Delsarte–Yudin bounds for 78 particles on the sphere S⁶ with the Yukawa repulsion exp(−4r)/r

N = 78 classical particles lie on the unit sphere in ℝ⁷, and r is the chord between two. The energy E sums exp(−4r)/r over all 3003 pairs, and E₀ is its minimum.

Bounds are rounded outwards (lower ones down, upper ones up). Gaps come from the printed bounds.

Write exp(−4r)/r as f(t), with t = x·y = 1 − r²/2. The zonal polynomials of S⁶ are P₁ = t, P₂ = (7t² − 1)/6, P₃ = (3t³ − t)/2, P₄ = (33t⁴ − 18t² + 1)/16, P₅ = (143t⁵ − 110t³ + 15t)/48, P₆ = (143t⁶ − 143t⁴ + 33t² − 1)/32, … By the addition theorem, each structure factor S_k = 1 + (1/39) Σ_pairs P_k(t) is a sum of squares. For h = Σ c_k P_k,
E = 3042 c₀ − 39 h(1) + Σ_pairs (f − h) + 39 Σ_(k≥1) c_k S_k,
so E₀ ≥ 3042 c₀ − 39 h(1) if h ≤ f and c₁, c₂, … ≥ 0.

Where should h touch f? The uniform moments are ⟨t^j⟩ = 0, 1/7, 0, 1/21, 0, 5/231, … If S₁ to S_m vanished, a particle's 77 partners would have Σ t^j = 78⟨t^j⟩ − 1 = −1, 71/7, −1, 19/7, −1, 53/77, … up to j = m. Rule m, the Gauss or Radau quadrature for these sums, puts w partners at each root t of a polynomial. As f's derivatives are nonnegative, its Hermite interpolant there is an h ≤ f. Each has c_k ≥ 0, and proves E₀ ≥ 39 Σ w f. The last column is the rule's own 1 + Σ w P_(m+1)(t), which no real configuration can make negative. All entries are calculated from the unrounded t and w.
m | polynomial | t (w) | f(t) | lower bound | S_(m+1)
1 | 77t + 1 | −0.013 (77) | 0.002366 | 7.10 | −12
2 | (t + 1)(133t − 16) | −1 (9.16), 0.120 (67.84) | 0.0001677, 0.003742 | 9.95 | −12
3 | 245t² + 21t − 32 | −0.407 (35.34), 0.321 (41.66) | 0.0007269, 0.008115 | 14.18 | −2.7
4 | (t + 1)(144t² − 11t − 16) | −1 (1.72), −0.297 (40.84), 0.374 (34.43) | 0.0001677, 0.0009880, 0.01016 | 15.227 | −1.7
5 | 129t³ + 63t² − 29t − 7 | −0.699 (7.84), −0.193 (39.28), 0.403 (29.88) | 0.0003406, 0.001344, 0.01158 | 15.651 | 1.6
At m = 6, the rule has a root outside (−1, 1). Rule 5 has S₇ = 2.8, S₈ = 0.37, S₉ = −0.19, S₁₀ = 1.4, S₁₁ = 1.3.

For an explicit h of degree 5, round the nodes to −0.7, −0.7, −0.2, −0.2, 0.4, 0.4 (doubled where h is tangent). Calculated unrounded and shown to 6 decimals, f's divided differences are
order 0: 0.00034, 0.00034, 0.001314, 0.001314, 0.011414, 0.011414
order 1: 0.000837, 0.001949, 0.003941, 0.016832, 0.051188
order 2: 0.002225, 0.003984, 0.021486, 0.05726
order 3: 0.003518, 0.015911, 0.059623
order 4: 0.011267, 0.039738
order 5: 0.025883
h = 0.00034 + 0.000837(t + 0.7) + 0.002225(t + 0.7)² + 0.003518(t + 0.7)²(t + 0.2) + 0.011267(t + 0.7)²(t + 0.2)² + 0.025883(t + 0.7)²(t + 0.2)²(t − 0.4)
= 0.002378 + 0.007398t + 0.015371t² + 0.033375t³ + 0.047503t⁴ + 0.025883t⁵
= 0.006836 + 0.022444 P₁ + 0.035385 P₂ + 0.035523 P₃ + 0.023032 P₄ + 0.008688 P₅.
Here f − h = (t + 0.7)²(t + 0.2)²(t − 0.4)² f⁽⁶⁾(ξ)/720 ≥ 0, h(1) = 0.131908 and E₀ ≥ 15.65.

Rule 5 violates S₉ ≥ 0. Linear programs go further, with h ≤ f proved in interval arithmetic.
degree | k > 5 held at S_k ≈ 0 | nearest shells t (w) with w ≥ 0.01, uncertified | lower bound | next S_k ≤ −0.002 (k ≤ 20) | seconds
9 | 9 | −0.356 (7.29), −0.166 (33.45), 0.405 (29.54) | 15.6654 | – | 0.07

The best of 1000 numerical descents has, numerically, 2 kinds of site (64 + 14). Its pairs lie at t = −1 (×7), −5/7 (×224), −0.378 (×448), −1/7 (×1120), 0 (×84), 0.378 (×448), 3/7 (×672), where f = 0.0001677, 0.0003280, 0.0007870, 0.001564, 0.002470, 0.01035, 0.01300 (at the unrounded t). Its verified energy gives 15.6654 ≤ E₀ ≤ 15.7578. Random positions average 27.96, so the correlation energy (the amount that the upper bound saves) is 12.20. Relative to the correlation energy, the gap is 71% at degree 1, 48% at 2, 13% at 3, 4.4% at 4, 0.88% at 5 and 0.76% at 9.

Of the remaining gap of 0.0924, Σ (f − h) supplies 51.9% (all shares are uncertified, and from unrounded values). Here the trial's pairs are assigned to the relaxed optimum's nearest shell in t:
r | partners, relaxed | partners, trial | share of gap
1.091 | 29.5 | 28.72 | 14.3%
1.527 | 33.4 | 30.87 | 2.3%
1.647 | 7.29 | 11.49 | 0.1%
1.853 | 6.71 | 5.92 | 35.2%
The S_k supply 48.1%. Forbidding P_k at degree 9 adds the last column to the relative gap. A 0 means zero within the solvers' tolerance.
k | c_k | relaxed S_k | trial S_k | share of gap | loss
1 | 0.0228 | 0 | 0 | 0% | 114%
2 | 0.0362 | 0 | 0 | 0% | 66%
3 | 0.0371 | 0 | 0 | 0% | 42%
4 | 0.0246 | 0 | 0.046 | 48.1% | 12%
5 | 0.0104 | 0 | 0 | 0% | 3.2%
6 | 0 | 1.7 | 1.8 | 0% | 0
7 | 0 | 2.7 | 2.2 | 0% | 0
8 | 0 | 0.40 | 0.79 | 0% | 0
9 | 0.00197 | 0 | 0 | 0% | 0.11%

No slack term can exceed the gap, so a ground state has every r ≥ 0.58 (by interval bounds on the last f − h; the trial's least is 1.069) and S₁ ≤ 0.0924/(39c₁) ≤ 0.11, or |Σx| ≤ 3.0.